Lattice gas on the trillium lattice, with V₁, V₂, V₃ and W

The infinite trillium lattice has sites (2,1,−1), (0,0,0), (−1,2,1), (1,−1,2), repeated with periods (4,0,0), (0,4,0) and (0,0,4), with metric R² = x² + y² + z². Each site has an occupation n = 0 or 1, and H = Σ V nᵢnⱼ + Σ W nᵢnⱼnₖ, counting each pair once, with couplings labelled by symmetry class. W acts on every image of the triangle (2,1,−1), (0,0,0), (−1,2,1) (6 per site).

class | R² | example | pairs per site
1 | 6 | (2,1,−1) to (0,0,0) | 3
2 | 14 | (0,0,0) to (3,2,1) | 6
3 | 16 | (0,0,0) to (4,0,0) | 3

Bound the least energy per site E₀ at each density θ from 0 to 1/2, for (V₁, V₂, V₃, W) = (20, 9, 4, 4).

With spatial averages θ = ⟨n⟩, P = ⟨nᵢnⱼ⟩ and T = ⟨nᵢnⱼnₖ⟩, the energy per site is E = 3V₁P₁ + 6V₂P₂ + 3V₃P₃ + 6WT. An inequality that holds in every state of a small cluster can be averaged over all the cluster's symmetry images. That makes it a linear constraint on these moments in any configuration, periodic or not. Below, a, b, c, … are the values on a cluster's sites, in order, and brackets give the classes of their pairs. Coexisting domains of two structures attain the chord between their points (θ, E). Kanamori's method proves a chord to be E₀ by writing E minus the chord as a sum of nonnegative terms.

For (20, 9, 4, 4), E = 60P₁ + 54P₂ + 12P₃ + 24T. A search of periodic cells suggests these structures, with moments (θ, P₁, P₂, P₃, T):
I: the empty lattice; (0, 0, 0, 0, 0); E = 0
II: particles only where x + y + z ≡ 0 mod 8 (8-site cell, space group R32); (1/8, 0, 0, 0, 0); E = 0
III: particles only where y − z ≡ 0 mod 6 (12-site cell, space group C222₁); (1/6, 0, 0, 1/18, 0); E = 2/3
IV: particles only where x ≡ 3 mod 4 (4-site cell, space group R32); (1/4, 0, 0, 1/4, 0); E = 3
V: particles only where z ≡ 0 mod 3 (12-site cell, space group P4₁2₁2); (1/3, 0, 1/9, 2/9, 0); E = 26/3
VI: particles only where z ≡ 0, 2 mod 5 (20-site cell, space group P4₃2₁2); (2/5, 1/15, 2/15, 4/15, 0); E = 72/5
VII: particles only where z ≡ 0 mod 2 (4-site cell, space group C222₁); (1/2, 1/6, 1/6, 1/2, 0); E = 25

Chord I–II is exact, as E = 60P₁ + 54P₂ + 12P₃ + 24T ≥ 0.
On a cluster of 12 sites, optimized weights (not listed), checked on all 2¹² states, give L₁ = 3 − 23θ + 49P₁ + 48P₂ + 17P₃ − 50T ≥ 0.
Chord II–III is not proved: E − (16θ − 48/23) = (16/23)L₁ + (596/23)P₁ + (474/23)P₂ + (4/23)P₃ + (1352/23)T ≥ 0 falls 2/23 short, at moments (3/23, 0, 0, 0, 0) for which no structure was found.
On the 7-site cluster a (2,1,−1), b (0,0,0), c (4,0,0), d (3,−2,1), e (3,2,1), f (1,−1,2), g (2,1,3) [ab, ac, ae, bf, cd, ce, df, eg, fg in class 1; ad, af, bd, be, bg, cf, cg, dg, ef in 2; ag, bc, de in 3], the integer N = a+b+c+d+e+f+g has ⟨N⟩ = 7θ and ⟨N²⟩ = 7θ + 18P₁ + 18P₂ + 6P₃, so (N−1)(N−2) ≥ 0 gives L₂ = 1 − 7θ + 9P₁ + 9P₂ + 3P₃ ≥ 0.
Chord III–IV is exact, as E − (28θ − 4) = 4L₂ + 24P₁ + 18P₂ + 24T ≥ 0.
On the tetrahedron a (0,0,0), b (3,2,1), c (1,3,2), d (2,1,3) [bc, bd, cd in 1; ab, ac, ad in 2], N = a+b+c+d has ⟨N⟩ = 4θ and ⟨N²⟩ = 4θ + 6P₁ + 6P₂, so (N−1)(N−2) ≥ 0 gives L₃ = 1 − 4θ + 3P₁ + 3P₂ ≥ 0.
On the sites of L₂, N = a+b+c+d+e+2f+g has ⟨N⟩ = 8θ and ⟨N²⟩ = 10θ + 24P₁ + 24P₂ + 6P₃, so (N−2)(N−3) ≥ 0 gives L₄ = 1 − 5θ + 4P₁ + 4P₂ + P₃ ≥ 0.
Chord IV–V is exact, as E − (68θ − 14) = 2L₃ + 12L₄ + 6P₁ + 24T ≥ 0.
On (−2,1,−1), (0,0,0), (−1,2,1) [all pairs in class 1], (a+b+c−1)(a+b+c−2) ≥ 0 gives L₅ = 1 − 3θ + 3P₁ ≥ 0.
On the sites of L₂, N = a+b+c+d+e+f+g has ⟨N⟩ = 7θ and ⟨N²⟩ = 7θ + 18P₁ + 18P₂ + 6P₃, so (N−2)(N−3) ≥ 0 gives L₆ = 3 − 14θ + 9P₁ + 9P₂ + 3P₃ ≥ 0.
Chord V–VI is exact, as E − (86θ − 20) = 6L₃ + 2L₅ + 4L₆ + 24T ≥ 0.
On the sites of L₂, N = a+b+c+d+e+2f+g has ⟨N⟩ = 8θ and ⟨N²⟩ = 10θ + 24P₁ + 24P₂ + 6P₃, so (N−3)(N−4) ≥ 0 gives L₇ = 6 − 23θ + 12P₁ + 12P₂ + 3P₃ ≥ 0.
Chord VI–VII is exact, as E − (106θ − 28) = 2L₃ + 2L₅ + 4L₇ + 24T ≥ 0.

So at chemical potential μ the ground state has θ = 1/4 for 28 < μ < 68, θ = 1/3 for 68 < μ < 86 and θ = 2/5 for 86 < μ < 106. This leaves out the structures next to an unproved chord. A linear program at fixed θ also bounds E₀, starting from the range that the one-site moment leaves each term alone (Fréchet's inequalities). The table gives its bound at the θ of II, III, IV, V, VI and VII as larger clusters are admitted, and the worst gap there, relative to the 19/2 by which VII beats a random arrangement with the same θ, which has E = 69/2.

θ | 1/8 | 1/6 | 1/4 | 1/3 | 2/5 | 1/2 | gap
each term alone (Fréchet) | 0 | 0 | 0 | 0 | 0 | 0 | 263%
plus L on ≤ 3 sites | 0 | 0 | 0 | 0 | 4 | 10 | 158%
plus L on ≤ 4 sites | 0 | 0 | 0 | 6 | 56/5 | 19 | 63%
plus L on ≤ 7 sites | 0 | 2/3 | 3 | 26/3 | 72/5 | 25 | 0
plus L on ≤ 12 sites | 0 | 2/3 | 3 | 26/3 | 72/5 | 25 | 0

The searches whose results were kept took 0.9 s.